Proving Temple's hypothesis for ¹Σ⁺, ³Σ⁺ and ³Π in two electrons on charges 2 and 3/2 at R = 2.5 bohr

Two electrons move in the continuum around fixed point charges: X(1) and X(2) are a distance R apart, where R = 2.5. In atomic units Ĥ = h₁ + h₂ + 1/r₁₂, with h = −∇²/2 − 2/r_X(1) − (3/2)/r_X(2). Energies omit the Coulomb energy among the centres, 3/2.5 = 1.2. The point group is C∞v, of whose rotations about the z axis only multiples of 45° are used to sort the states. In each of the sectors ¹Σ⁺ (totally symmetric), ³Σ⁺ and ³Π (transforming like x), the levels are E₀ ≤ E₁ ≤ …, with each multiplet counted once. How much repulsion must a bound on E₁ keep for Temple's inequality to bound E₀?

Bounds are rounded outwards (lower ones and ρ down, upper ones up). Gaps and widths come from the printed numbers, and the gaps are rounded up.

For a normalized ψ of K symmetrized correlated Gaussians, λ = ⟨Ĥ⟩ is an upper bound and r = (Ĥ − λ)ψ is the residual. If λ < ρ ≤ E₁, then (Ĥ − E₀)(Ĥ − ρ) ≥ 0, which gives Temple's E₀ ≥ λ − ‖r‖²/(ρ − λ). Even with half its kinetic energy, h is certified to stay above −5. So with T the electrons' kinetic energy and any s > 0, Ĥ + c ≥ (T + s)/2 for c = 10 + s/2. Dividing the product by Ĥ + c discounts the residual's short wavelengths, and gives the weighted bound E₀ ≥ λ − μ(ρ + c)/(ρ − λ) for a certified μ ≥ 2⟨r|(T + s)⁻¹|r⟩. Both norms are rounded up far enough to cover the rounding of λ.

The states of h below −0.305 are counted by the eigenvalues above 1 of its Birman–Schwinger kernel. Expanding that in 1300 Sturmians, with a bound on the rest, shows that eigenvalue number 30 is at most 0.974, so there are only 29: 9×σ + 6×π + 3×δ + φ. Gaussian orbitals |i⟩ approximate those, and 4×σ + 2×π more, marked °, allow for correlation. Bounds on their residuals prove h ≥ Σ eᵢ|i⟩⟨i| − 0.305(1 − P), where P projects on all 37. These are the main ones used below, with their radius about the centre of charge, their mean inverse distance from each kind of centre (which shows where they sit) and their e:

orbital | √⟨r²⟩ | ⟨1/r_X(1)⟩ | ⟨1/r_X(2)⟩ | e
1σ | 1.32 | 1.96 | 0.43 | −2.6152
2σ | 1.70 | 0.50 | 1.50 | −1.9067
1π | 2.31 | 0.53 | 0.43 | −1.0512
3σ | 2.31 | 0.59 | 0.61 | −0.9012
4σ | 3.2 | 0.53 | 0.30 | −0.8892
5σ | 3.9 | 0.31 | 0.44 | −0.7185
2π | 3.2 | 0.39 | 0.41 | −0.7041
3π | 4.9 | 0.28 | 0.25 | −0.5292
7σ | 6.0 | 0.26 | 0.19 | −0.4618
4π | 5.1 | 0.24 | 0.24 | −0.3999
5π | 6.4 | 0.21 | 0.22 | −0.3879
11σ° | 3.2 | 1.29 | 0.89 | −0.1828
7π° | 3.6 | 0.56 | 0.65 | −0.1005
13σ° | 2.6 | 1.15 | 1.09 | 0.0052

Without repulsion a configuration has its bare energy, the sum of its e. A state with an electron outside P is only known to lie above −2.6152 − 0.305 = −2.9202, a ceiling on every bound from these orbitals. Bazley's projection restores part of the repulsion: by Cauchy–Schwarz, 1/r₁₂ is at least the operator that is (Q r₁₂ Q)⁻¹ on a set Q of configurations and 0 elsewhere, so that replacement lowers every level. A bound is set either by an eigenvalue of the matrix inside Q or by something left outside. Q starts from the lowest two configurations. Each later step adds the lowest one outside if that holds the bound down, and otherwise the one that gains most at that step. The first few give a certificate: with their bare energies D on a diagonal and a rounded matrix M ≥ Q r₁₂ Q, completing squares in D + M⁻¹ − x leaves as many negative ones as there are eigenvalues below x. That is done with the exact M⁻¹ and shown rounded, without terms under 0.0005, and rounding M and x can leave it a little below the table's row for the same configurations. The conclusions use each table's last row, and not these short certificates. Each table also shows how far below λ the two bounds on E₀ fall with that ρ, rounded up.

¹Σ⁺ has 13·14/2 (σ⊗σ) + 8·9/2 (π⊗π) + 3·4/2 (δ⊗δ) + 1·2/2 (φ⊗φ) = 134 configurations. With K = 256 (39 s), λ = −4.2634239, ‖r‖² = 0.0690, s = 2, c = 11 and μ = 1.35×10⁻⁶.

added to Q | its bare energy | ρ set by | ρ | ρ − λ | Temple gap | weighted gap
nothing |  | 1σ 2σ | −4.522 | −0.2585761 | no bound | no bound
(1σ)² | −2.6152 − 2.6152 = −5.2304 | Q's matrix | −4.356 | −0.0925761 | no bound | no bound
1σ 2σ | −2.6152 − 1.9067 = −4.5219 | Q's matrix | −4.047 | 0.2164239 | 0.319 | 0.0000434
1σ 3σ | −2.6152 − 0.9012 = −3.5164 | Q's matrix | −4.034 | 0.2294239 | 0.301 | 0.0000410
1σ 5σ | −2.6152 − 0.7185 = −3.3337 | Q's matrix | −4.029 | 0.2344239 | 0.295 | 0.0000402
1σ 13σ° | −2.6152 + 0.0052 = −2.6100 | Q's matrix | −4.025 | 0.2384239 | 0.290 | 0.0000395
1σ 11σ° | −2.6152 − 0.1828 = −2.7980 | Q's matrix | −4.021 | 0.2424239 | 0.285 | 0.0000389
all 134 |  | Q's matrix | −3.975 | 0.2884239 | 0.240 | 0.0000329

In this order it takes two configurations to lift ρ above λ. For the first three, with x = −4.035:

rows of M | rows of M⁻¹, to four decimals | diagonal of D + M⁻¹ − x
1.144  −0.304  −0.111 | 0.9139  0.1264  0.0641 | −0.2815
−0.304  2.416  −0.429 | 0.1264  0.4448  0.0843 | −0.0421
−0.111  −0.429  2.429 | 0.0641  0.0843  0.4295 | 0.9481

The quadratic form is about 0.948(v₃ + 0.068v₁ + 0.089v₂)² − 0.286(v₁ − 0.422v₂)² + 0.0013v₂². Outside Q nothing is below (2σ)² at −3.8134, so E₁ ≥ −4.035, against the table's −4.034.

³Σ⁺ has 13·12/2 (σ⊗σ) + 8·7/2 (π⊗π) + 3·2/2 (δ⊗δ) = 109 configurations. With K = 256 (43 s), λ = −4.10792793, ‖r‖² = 0.0534, s = 2, c = 11 and μ = 6.86×10⁻⁷.

added to Q | its bare energy | ρ set by | ρ | ρ − λ | Temple gap | weighted gap
nothing |  | 1σ 3σ | −3.517 | 0.59092793 | 0.0904 | 0.00000869
1σ 2σ | −2.6152 − 1.9067 = −4.5219 | 1σ 3σ | −3.517 | 0.59092793 | 0.0904 | 0.00000869
1σ 3σ | −2.6152 − 0.9012 = −3.5164 | 1σ 4σ | −3.505 | 0.60292793 | 0.0886 | 0.00000853
1σ 4σ | −2.6152 − 0.8892 = −3.5044 | 1σ 5σ | −3.334 | 0.77392793 | 0.0690 | 0.00000680
1σ 5σ | −2.6152 − 0.7185 = −3.3337 | Q's matrix | −3.164 | 0.94392793 | 0.0566 | 0.00000570
1σ 7σ | −2.6152 − 0.4618 = −3.0770 | Q's matrix | −3.160 | 0.94792793 | 0.0564 | 0.00000568
1σ 11σ° | −2.6152 − 0.1828 = −2.7980 | Q's matrix | −3.157 | 0.95092793 | 0.0562 | 0.00000566
all 109 |  | Q's matrix | −3.149 | 0.95892793 | 0.0557 | 0.00000562

Dropping the repulsion already gives ρ > λ. For the first three, with x = −3.158:

rows of M | rows of M⁻¹, to four decimals | diagonal of D + M⁻¹ − x
2.60  −0.31  −0.11 | 0.3911  0.0483  0.0171 | −0.9728
−0.31  2.55  −0.11 | 0.0483  0.3988  0.0174 | 0.0404
−0.11  −0.11  2.83 | 0.0171  0.0174  0.3547 | 0.0083

The quadratic form is about −0.973(v₁ − 0.050v₂ − 0.018v₃)² + 0.0428(v₂ + 0.426v₃)² + 0.0008v₃². Outside Q nothing is below 1σ 5σ at −3.3337, so E₁ ≥ −3.3337.

³Π has 13·8 (σ⊗π) + 8·3 (π⊗δ) + 3·1 (δ⊗φ) = 131 configurations. With K = 256 (58 s), λ = −3.236582, ‖r‖² = 0.0845, s = 2, c = 11 and μ = 7.57×10⁻⁶. This ψ also reaches ³Φ, which Bazley's bound puts above −2.9202.

added to Q | its bare energy | ρ set by | ρ | ρ − λ | Temple gap | weighted gap
nothing |  | 1σ 2π | −3.320 | −0.083418 | no bound | no bound
1σ 1π | −2.6152 − 1.0512 = −3.6664 | Q's matrix | −3.262 | −0.025418 | no bound | no bound
1σ 2π | −2.6152 − 0.7041 = −3.3193 | 1σ 3π | −3.145 | 0.091582 | 0.923 | 0.000650
1σ 3π | −2.6152 − 0.5292 = −3.1444 | 1σ 4π | −3.016 | 0.220582 | 0.384 | 0.000274
1σ 4π | −2.6152 − 0.3999 = −3.0151 | 1σ 5π | −3.004 | 0.232582 | 0.364 | 0.000261
1σ 5π | −2.6152 − 0.3879 = −3.0031 | Q's matrix | −3.001 | 0.235582 | 0.359 | 0.000258
1σ 7π° | −2.6152 − 0.1005 = −2.7157 | Q's matrix | −2.998 | 0.238582 | 0.355 | 0.000254
all 131 |  | Q's matrix | −2.992 | 0.244582 | 0.346 | 0.000248

In this order it takes two configurations to lift ρ above λ. For the first three, with x = −3.003:

rows of M | rows of M⁻¹, to four decimals | diagonal of D + M⁻¹ − x
2.48  −0.41  −0.58 | 0.4230  0.0491  0.0498 | −0.2404
−0.41  3.32  0.21 | 0.0491  0.3078  −0.0077 | −0.0085
−0.58  0.21  4.72 | 0.0498  −0.0077  0.2183 | 0.0769

The quadratic form is about −0.240(v₁ − 0.204v₂ − 0.207v₃)² + 0.0872(v₃ + 0.029v₂)² + 0.0014v₂². Outside Q nothing is below 1σ 4π at −3.0151, so E₁ ≥ −3.0151.

Below, E₀ is enclosed by λ and the smallest gap. Separate Ritz calculations bound E₁ from above. The width of E₀'s enclosure is given relative to the ionization energy (the ion's ground energy, from a separate trial function, less this level's upper bound: −2.614 + 4.263 = 1.649 for ¹Σ⁺, −2.614 + 4.107 = 1.493 for ³Σ⁺, −2.614 + 3.236 = 0.622 for ³Π).

sector | leading configurations of E₀ → E₁ (uncertified) | E₀ | width | E₁ | E₁ − E₀
¹Σ⁺ | (1σ)² (61%) → 1σ 2σ (60%) | [−4.2634568, −4.2634239] | 0.0020% | [−3.975, −3.921] | [0.288, 0.343]
³Σ⁺ | 1σ 2σ (99%) → 1σ 4σ (70%) | [−4.10793355, −4.10792793] | 0.00038% | [−3.149, −3.142] | [0.958, 0.966]
³Π | 1σ 1π (89%) → 1σ 2π (78%) | [−3.236830, −3.236582] | 0.040% | [−2.992, −2.982] | [0.244, 0.255]

The second Ritz value of ψ's Gaussians, −3.131 in ³Σ⁺, is above E₁ and would be a false ρ. The lowest triplet is ³Σ⁺, as the same methods give ³Π ≥ −3.236830, ³Δ ≥ −2.9369 and at least −2.9202 in every other sector.